The best order of 6 unequal inverse-square repellers in a linear harmonic trap

6 classical particles move on the x axis: 3 of kind A (charge q = 1, trap energy x²) and 3 of kind B (charge q = 4, trap energy 0.5x²). A pair at distance r adds qq′/r². Find the order in the ground state, and enclose its energy E₀.

Bounds, including the cost of other orders, are rounded outwards (lower ones down, upper ones up), and the closest rival's energy down and its slack up. Percentages come from the printed bounds.

Clusters first. Write each trap energy as kx²/2. The k total 9, so Lagrange's identity bounds the trap energy below by Σ_pairs kk′r²/18, and each pair can be minimized alone.
pair | number | energy | best r | minimum
AA | 3 | (2/9)r² + 1/r² | 1.456 | 0.9428
AB | 9 | (1/9)r² + 4/r² | 2.449 | 1.3333
BB | 3 | (1/18)r² + 16/r² | 4.12 | 1.8856
So E₀ ≥ 20.48. The sum of a triple's three such pair energies has the minimum (certified as below) AAA 3.464 (×1), AAB 3.983 (×9), BAB 4.619 (×9), BBB 6.928 (×1). Each pair lies in 4 triples, and dividing the total by 4 gives E₀ ≥ 21.95. The 15 clusters of 4, divided by 6, give 24.06. The 6 clusters of 5, divided by 4, give 26.67.

In a fixed order each pair energy is convex in x′ − x, so it lies above its tangent at trial positions, a constant force 2qq′/r³. The particles then decouple. With G the net force on one from the others, minimizing kx²/2 − Gx gives E ≥ E_trial − Σ (kx − G)²/(2k) for that whole order. Take BAAABB at −2.9, −1.3, −0.4, 0.4, 1.7, 3.8. For each later particle, a row gives the distance, the pair energy and the force on that particle.
B₁ | 1.6, 1.563, 1.953 | 2.5, 0.64, 0.512 | 3.3, 0.367, 0.223 | 4.6, 0.756, 0.329 | 6.7, 0.356, 0.106
A₂ | 0.9, 1.235, 2.743 | 1.7, 0.346, 0.407 | 3, 0.444, 0.296 | 5.1, 0.154, 0.06
A₃ | 0.8, 1.563, 3.906 | 2.1, 0.907, 0.864 | 4.2, 0.227, 0.108
A₄ | 1.3, 2.367, 3.641 | 3.4, 0.346, 0.204
B₅ | 2.1, 3.628, 3.455
particle | G | kx | slack
B₁ | −3.123 | −2.9 | 0.0249
A₂ | −1.553 | −2.6 | 0.274
A₃ | −1.623 | −0.8 | 0.169
A₄ | 0.691 | 0.8 | 0.00297
B₅ | 1.675 | 1.7 | 0.000313
B₆ | 3.933 | 3.8 | 0.00884
The rows' pair energies sum to 3.682 + 2.179 + 2.697 + 2.713 + 3.628, and the trap adds 14.880. The minimum for BAAABB is therefore in [29.29, 29.78].

trial for BAAABB | lower | upper | gap/E₀
equal spacing 1.3 from −3.05, matched to the equilibrium | −126 | 37 | 548%
equilibrium rounded to 0.1 | 29.29 | 29.78 | 1.6%
equilibrium rounded to 0.01 | 29.7335 | 29.7425 | 0.030%
equilibrium rounded to 0.001 | 29.741907 | 29.741988 | 0.00027%
Measured from the final upper bound, the cluster bounds leave 31%, 26%, 19% and 10%.

The closest rival, BAABAB, taken at −3.12, −1.46, −0.64, 0.53, 1.71, 3.38, has the unbalanced forces 0.001, −0.107, 0.16, −0.113, 0.019, 0.03, so it can't go below its energy less its slack, 32.433 − 0.017 = 32.416. Certifying all 10 orders (up to reflection) at their equilibria, in interval arithmetic, took 0.01 s.
rank | order | spacings | E, at least
1 | BAAABB | 1.66, 0.84, 0.80, 1.31, 2.12 | 29.741983
2 | BAABAB | 1.66, 0.83, 1.16, 1.18, 1.67 | 32.43
3 | ABAABB | 1.18, 1.23, 0.80, 1.31, 2.10 | 36.10
4 | AABABB | 0.84, 1.11, 1.17, 1.33, 2.07 | 38.69
5 | AAABBB | 0.85, 0.77, 1.14, 1.78, 2.04 | 38.90
6 | ABABAB | 1.15, 1.24, 1.17, 1.15, 1.66 | 39.45
7 | ABBAAB | 1.12, 1.67, 1.12, 0.81, 1.64 | 40.45
8 | AABBAB | 0.82, 1.07, 1.62, 1.13, 1.64 | 42.98
9 | ABABBA | 1.13, 1.22, 1.14, 1.64, 1.10 | 47.97
10 | AABBBA | 0.80, 1.04, 1.58, 1.62, 1.08 | 52.03
The first equilibrium's energy is at most 29.741984. So 29.741983 ≤ E₀ ≤ 29.741984, and the ground state is BAAABB. Any inequivalent order costs at least 2.6 more, about 8.7% of E₀.